The quadrupole polarizability of a Coulomb tail with a modified core, in three dimensions

One particle moves in the 3D continuum with H = −½∇² + V and V = −2/(r + 1). The positive function ψ = (1 + r) exp(−r) solves Hψ = Eψ with E = −1/2, and so is the ground state. For W = r² P₂(cos θ), bound α = 2⟨Wψ|(H − E)⁻¹|Wψ⟩/⟨ψ|ψ⟩ from both sides, using only averages in ψ. Bounds are rounded outwards. Widths are taken from the printed bounds; other table entries, intermediate steps and diagnostics use unrounded values.

As an exception, percentages come from the printed numbers.

The density ψ² has ⟨r²⟩ = 81/14, ⟨r³⟩ = 75/4, ⟨r⁴⟩ = 495/7, ⟨r⁵⟩ = 1215/4 and ⟨r⁶⟩ = 2925/2. With u = rψ′/ψ, ⟨u²r²⟩ = 45, ⟨u²r³⟩ = 405/2 and ⟨u²r⁴⟩ = 2025/2, and by parts ⟨2urᵏ⟩ = −(k + 3)⟨rᵏ⟩. The angular factor Y = P₂(cos θ) has mean square 1/5, and −r²∇²Y = 6Y.

For a trial response Fψ, the energy above E is ½⟨|∇F|²⟩, so Hylleraas's principle reads α ≥ ⟨4FW − |∇F|²⟩. With F = f(r)Y this is (1/5)⟨4fr² − f′² − 6f²/r²⟩. The best multiple of r² gives Kirkwood's α ≥ (1/5)×(990/7)²/(405/7) = 484/7 ≈ 69.14. Adding r³ gives the matrix [405/7, 225; 225, 7425/7] and source v = (990/7, 1215/2), so f = 129r²/104 + 161r³/520 and α ≥ (1/5)×(529281/1456) = 529281/7280 ≈ 72.703.

From above, take any flow J that carries the induced charge, −∇·(ψ²J) = 2ψ²W. Then ⟨4FW − |∇F|²⟩ = ⟨|J|² − |J − ∇F|²⟩, so α ≤ ⟨|J|²⟩ (Thomson's principle), with no need for a gap. For J = aY r̂ + br∇Y, any a(r) fixes 6b = 2r³ + ra′ + (2 + 2u)a, and α ≤ (1/5)⟨a² + 6b²⟩. A purely angular flow gives α ≤ (2/15)⟨r⁶⟩ = 195. For a = cr, the bound is (1/30)[5850 − 2×(3960/7)c + Bc²], with B = 4×45 − 15×(81/14) = 1305/14. At c = 176/29 it is α ≤ 16353/203 ≈ 80.56. Two terms have B = [1305/14, 360; 360, 11520/7] and the source 4v, so a = 85r/36 + 553r²/576 and α ≤ 97723/1344 ≈ 72.711.

With n terms on each side (powers 2, 3, 4, 5, … in f, and one lower in a):
n | ms | α ≥ | α ≤ | width/α
1 | 1 | 69.1 | 80.6 | 16%
2 | 3 | 72.7034 | 72.7106 | 0.0099%
3 | 6 | 72.7065 | 72.7082 | 0.0023%
4 | 10 | 72.70711 | 72.70758 | 0.00065%
6 | 22 | 72.707310 | 72.707362 | 7.2×10⁻⁵%
8 | 36 | 72.7073279 | 72.7073359 | 1.1×10⁻⁵%
12 | 77 | 72.70733054 | 72.70733089 | 4.8×10⁻⁷%

Before rounding, the width is exactly ⟨|J − ∇F|²⟩. The flow accounts for 69% of it at n = 1 and 45% at n = 2. Kirkwood's value, 484/7, is 4.9% too low. Read backwards with the last row, Unsöld's α ≤ 2⟨W²⟩/Δ limits the gap Δ from E to this channel's spectrum to at most 0.3891. The continuum is 1/2 above E, so the channel holds a bound state.